Freezing one spin at a time: a lower bound for an acyclic C₁₃H₁₅ cation in the Hubbard model

The neutral parent is C₁₃H₁₅, with the SMILES [CH2]C(=C)C(=CC=C)C(=C)C(=C)C=C. Its 13 carbons, numbered in that order, have one π orbital each, and the 12 bonds are 1–2–3, 4–5–6–7, 8–9, 10–11, 12–13, 2–4, 4–8, 8–10 and 10–12. The Hamiltonian is H = −t Σ hᵢⱼ + U Σ nᵢ↑nᵢ↓, where hᵢⱼ = Σσ (c†ᵢσ cⱼσ + h.c.) hops along a bond. Here t = 1 and U = 2, so energies are in units of t.

We bound E₀, the lowest energy of this finite lattice model with 12 π electrons, from below using only 13×13 matrices.

Bounds are rounded outwards (lower ones down, upper ones up), unless marked “about”. Gaps and percentages come from the printed numbers.

The Hückel levels are ±2.266, ±1.781, ±1.414, ±1.095, ±0.589, ±0.384 and 0, so 12 free electrons close a shell below a gap of 0.384. Minimizing the one-body part and the interaction separately gives about −15.06. From above, the best determinant found, with Sᶻ = 1, gives −9.642 and a matrix-product state of bond dimension 200 gives E₀ ≤ −10.453, a correlation energy of 0.811.

Every multiplet has a state with six electrons of each spin. Write H = H↑ + H↓, where H↑ has the up spins' one-body terms and half of the interaction. The down electrons don't move in H↑ (a Falicov–Kimball model), so its minimum is found by freezing them on six atoms, raising those by 1, and filling the lowest six levels. H↓ has the same minimum. There are 1,716 patterns, in 1,254 symmetry classes, and all were bounded in interval arithmetic in 0.1 s. These are the lowest eight and the highest two. A bond is cut if just one of its ends holds a frozen electron.

frozen on | equivalent patterns | bonds cut | moving electrons there | energy ≥
{1, 3, 4, 6, 9, 13} | 1 | 9 | 1.34 | −5.6752
{1, 3, 4, 9, 10, 13} | 1 | 10 | 1.35 | −5.6748
{1, 3, 6, 9, 10, 13} | 1 | 9 | 1.37 | −5.6474
{1, 3, 5, 7, 11, 12} | 1 | 8 | 1.40 | −5.6313
{1, 3, 4, 6, 9, 12} | 1 | 10 | 1.42 | −5.6291
{1, 3, 4, 6, 9, 10} | 1 | 11 | 1.43 | −5.6257
{1, 3, 4, 9, 11, 12} | 1 | 9 | 1.42 | −5.6224
{1, 3, 4, 6, 9, 11} | 1 | 9 | 1.42 | −5.6210
{2, 4, 5, 10, 12, 13} | 1 | 6 | not unique | −4.8254
{4, 5, 8, 10, 12, 13} | 1 | 4 | not unique | −4.8214

With {1, 3, 4, 6, 9, 13} frozen, the filled levels are −2.015, −1.506, −1, −0.708, −0.312 and −0.133, and the next is 1.000. Before rounding, the filled levels add up to the table's first energy, so E₀ ≥ 2×(−5.6752) = −11.3504. That closes 81% of the distance from −15.06 to the upper bound and leaves 111% of the correlation energy.

Nothing yet makes the frozen and the moving electrons share one density, as the two spins do at Sᶻ = 0 in any multiplet. Adding Σ wᵢ(nᵢ↑ − nᵢ↓) to H↑ and subtracting it from H↓ leaves H unchanged, and keeps the halves mirror images. A moving electron now pays wᵢ and a frozen one −wᵢ. The table gives mean densities per spin and atom for the pattern above, each rounded on its own, and tuned values of w, with w₁ = 0.

equivalent atoms | frozen | moving | trial state | w
1, 3 | 1 | 0.15 | 0.42 | 0
2 | 0 | 0.65 | 0.46 | 0.16
4 | 1 | 0.30 | 0.45 | 0.12
5 | 0 | 0.73 | 0.44 | 0.09
6 | 1 | 0.31 | 0.47 | 0.13
7 | 0 | 0.79 | 0.45 | 0.07
8 | 0 | 0.66 | 0.47 | 0.14
9 | 1 | 0.20 | 0.45 | 0.06
10 | 0 | 0.48 | 0.49 | 0.13
11 | 0 | 0.68 | 0.48 | 0.07
12 | 0 | 0.68 | 0.50 | 0.14
13 | 1 | 0.24 | 0.50 | 0.11

lowest patterns now | bonds cut | filled levels' sum ≥ | Σw over the pattern | energy ≥
{1, 3, 4, 6, 10, 13} | 11 | −4.9751 | 0.49 | −5.4651
{1, 3, 4, 6, 9, 13} | 9 | −5.0421 | 0.42 | −5.4621
{2, 4, 5, 7, 9, 13} | 7 | −4.8497 | 0.61 | −5.4597
{2, 6, 9, 10, 11, 13} | 9 | −4.7989 | 0.66 | −5.4589
{1, 3, 4, 9, 10, 13} | 10 | −5.0388 | 0.42 | −5.4588
{1, 3, 4, 6, 11, 12} | 10 | −4.9964 | 0.46 | −5.4564

So E₀ ≥ 2×(−5.4651) = −10.9302, and the gap shrinks by 47%, to 59% of the correlation energy. For other U and electron numbers N the same steps give:

U | N | a lowest pattern at w = 0 | bonds cut | E₀ ≥ | with tuned w | E₀ ≤ (determinant)
−4 | 12 | {2, 5, 7, 8, 11, 12} | 12 | −31.933 | −31.717 | −29.546
0.5 | 12 | {1, 3, 4, 9, 10, 13} | 10 | −13.901 | −13.736 | −13.624
4 | 12 | {1, 3, 4, 6, 9, 13} | 9 | −9.271 | −8.724 | −6.411
8 | 12 | {1, 3, 4, 6, 9, 13} | 9 | −7.127 | −6.558 | −3.996
16 | 12 | {1, 3, 4, 6, 9, 13} | 9 | −5.491 | −5.101 | −2.851
2 | 10 | {1, 3, 5, 7, 9} | 6 | −12.282 | −11.456 | −10.429
2 | 14 | {2, 5, 7, 8, 10, 11, 12} | 9 | −9.351 | −8.931 | −7.642